Ground-state bootstrap of a loop of three Josephson junctions

Superconducting islands 1 and 2 and the ground, 0, are joined by the junctions 1–0 (area 2, two pairs at a time), 1–2 (two pairs at a time, flux phase π) and 2–0. A junction of the default area, 1, has capacitance C and Josephson energy 10, in units of e²/2C. H = 4nᵀc⁻¹n + V, where c is the capacitance matrix in units of C, nⱼ = −i ∂/∂φⱼ counts Cooper pairs, with no cut-off, and
  V = −10 cos φ₂ − 20 cos 2φ₁ + 10 cos(2φ₁ − 2φ₂).
Bound the ground energy E₀ on both sides.

Bounds are rounded outwards (lower ones down, upper ones up). Gaps and growth factors come from the printed numbers.

Here c = [3, −1; −1, 2], so the charging energy is 1.6n₁² + 1.6n₁n₂ + 2.4n₂². The ground state is invariant under φ₁ → φ₁ + π and (φ₁, φ₂) → (−φ₁, −φ₂). For an angle θ, write i[H, θ] = 2κm with [θ, m] = i, and V′ = i[m, V]. The stationarity of m sin tθ is the recursion 2κt⟨m cos tθ m⟩ = ⟨V′ sin tθ⟩ − ½κt³⟨cos tθ⟩. For instance, at t = 1:
  θ = 2φ₁: κ = 6.4, m = 0.5n₁ + 0.25n₂, V′ = 2.5 sin φ₂ + 20 sin 2φ₁ − 5 sin(2φ₁ − 2φ₂)
    ⟨m cos θ m⟩ = (200 − 64⟨cos 2φ₁⟩ − 50⟨cos 2φ₂⟩ − 25⟨cos(2φ₁ + φ₂)⟩ + 25⟨cos(2φ₁ − φ₂)⟩ − 200⟨cos 4φ₁⟩ + 50⟨cos(4φ₁ − 2φ₂)⟩)/256
  θ = 2φ₁ − 2φ₂: κ = 9.6, m = (n₁ − 2n₂)/6, V′ = (−10 sin φ₂ + 20 sin 2φ₁ − 30 sin(2φ₁ − 2φ₂))/3
    ⟨m cos θ m⟩ = (−75 + 50⟨cos 2φ₂⟩ + 25⟨cos(2φ₁ − φ₂)⟩ − 72⟨cos(2φ₁ − 2φ₂)⟩ − 25⟨cos(2φ₁ − 3φ₂)⟩ − 50⟨cos(4φ₁ − 2φ₂)⟩ + 75⟨cos(4φ₁ − 4φ₂)⟩)/288
  θ = φ₂: κ = 2.4, m = (n₁ + 3n₂)/3, V′ = (30 sin φ₂ + 40 sin 2φ₁ + 40 sin(2φ₁ − 2φ₂))/3
    ⟨m cos θ m⟩ = (75 − 18⟨cos φ₂⟩ − 75⟨cos 2φ₂⟩ − 100⟨cos(2φ₁ + φ₂)⟩ + 100⟨cos(2φ₁ − 3φ₂)⟩)/72

For a real periodic F, H is the local energy ε = (H exp F)/exp F plus a positive form in the operators ∂ⱼ − ∂ⱼF. Take
  F = 0.6 cos φ₂ + 1.1 cos 2φ₁ − 0.4 cos(2φ₁ − 2φ₂)
  ∂₁F = −2.2 sin 2φ₁ + 0.8 sin(2φ₁ − 2φ₂)
  ∂₂F = −0.6 sin φ₂ − 0.8 sin(2φ₁ − 2φ₂)
  ε = −5.072 − 8.56 cos φ₂ − 12.96 cos 2φ₁ + 1.84 cos 2φ₂ + 1.056 cos(2φ₁ + φ₂) − 0.288 cos(2φ₁ − φ₂) + 3.872 cos 4φ₁ + 6.16 cos(2φ₁ − 2φ₂) − 0.768 cos(2φ₁ − 3φ₂) − 1.408 cos(4φ₁ − 2φ₂) + 0.768 cos(4φ₁ − 4φ₂)
A sum of squares proves ε ≥ −22, so E₀ ≥ −22. With more harmonics,
  F = 0.97 cos φ₂ + 1.38 cos 2φ₁ − 0.13 cos 2φ₂ − 0.07 cos 4φ₁ − 0.51 cos(2φ₁ − 2φ₂) + 0.03 cos(4φ₁ − 2φ₂)
  ε = −8.62556 − 7.06672 cos φ₂ − 10.16 cos 2φ₁ + 2.17356 cos 2φ₂ + 2.14176 cos(2φ₁ + φ₂) − 0.55872 cos(2φ₁ − φ₂) − 0.60528 cos 3φ₂ + 4.31456 cos 4φ₁ − 0.80256 cos(2φ₁ + 2φ₂) + 5.28064 cos(2φ₁ − 2φ₂) + 0.08112 cos 4φ₂ − 0.21728 cos(4φ₁ + φ₂) + 0.17072 cos(4φ₁ − φ₂) − 1.58304 cos(2φ₁ − 3φ₂) − 1.23648 cos 6φ₁ + 0.05824 cos(4φ₁ + 2φ₂) − 1.6384 cos(4φ₁ − 2φ₂) + 0.42432 cos(2φ₁ − 4φ₂) + 0.04656 cos(4φ₁ − 3φ₂) + 0.06272 cos 8φ₁ + 0.62592 cos(6φ₁ − 2φ₂) + 1.236 cos(4φ₁ − 4φ₂) − 0.04032 cos(8φ₁ − 2φ₂) − 0.19584 cos(6φ₁ − 4φ₂) + 0.01008 cos(8φ₁ − 4φ₂)
Now ε ≥ −20.1, so E₀ ≥ −20.1.

At level L, an operator O combines products of up to L of V's exponentials, and of up to L − 1 with one nⱼ. Every state has ⟨O†O⟩ ≥ 0, and the ground state is stationary and has ⟨O†[H, O]⟩ ≥ 0 too. The least and greatest ⟨H⟩ that they allow bound E₀, by exactly checked semidefinite duals. The gap is from the lower bound to the best trial energy, relative to the zero-point energy, E₀ − min V ≈ 13.0.

L | operators | lower, from ⟨O†O⟩ alone | lower | upper | gap | seconds
1 | 9 | −20.6 | −20.1 | none | 0.095 | 0.05
2 | 35 | −18.99 | −18.891 | −16.1 | 0.0025 | 0.3
3 | 85 | −18.878 | −18.85921 | −18.31 | 3.7×10⁻⁵ | 6

Trial states give E₀ ≤ −17.6 (a product state) and E₀ ≤ −18.85873 (all |nⱼ| ≤ 15). With constraints left out at level 2:

restriction | lower | distance from the best trial energy grows by
no exponential multiplies an nⱼ | −19.11 | ×7.8
only multiples of one term's angle | −18.933 | ×2.3
no product of two exponentials | −19.08 | ×6.9
no new operator uses 2φ₁ − 2φ₂ | −19.09 | ×7.2
no new operator uses φ₂ | −18.99 | ×4.1

The constraints bound other means too. The last two columns are uncertified.

mean of | certified at level 2, with ⟨H⟩ ≤ the trial energy | an optimum of ⟨O†O⟩ ≥ 0 at level 1 | product state
cos 2φ₁ | [0.770, 0.782] | 0.77 | 0.80
cos(2φ₁ − 2φ₂) | [−0.464, −0.379] | −0.50 | −0.20
cos φ₂ | [0.422, 0.465] | 0.46 | 0.49
n₁² | [2.46, 2.62] | 1.92 | 2.36
n₁n₂ | [−0.60, −0.42] | −0.39 | 0 within 10⁻⁴
n₂² | [0.77, 0.98] | 0.82 | 0.59

The harmonic approximation min V + ½Σω, with min V ≈ −31.820 and ω ≈ 11.55, 17.38, gives −17.355, which is provably too high.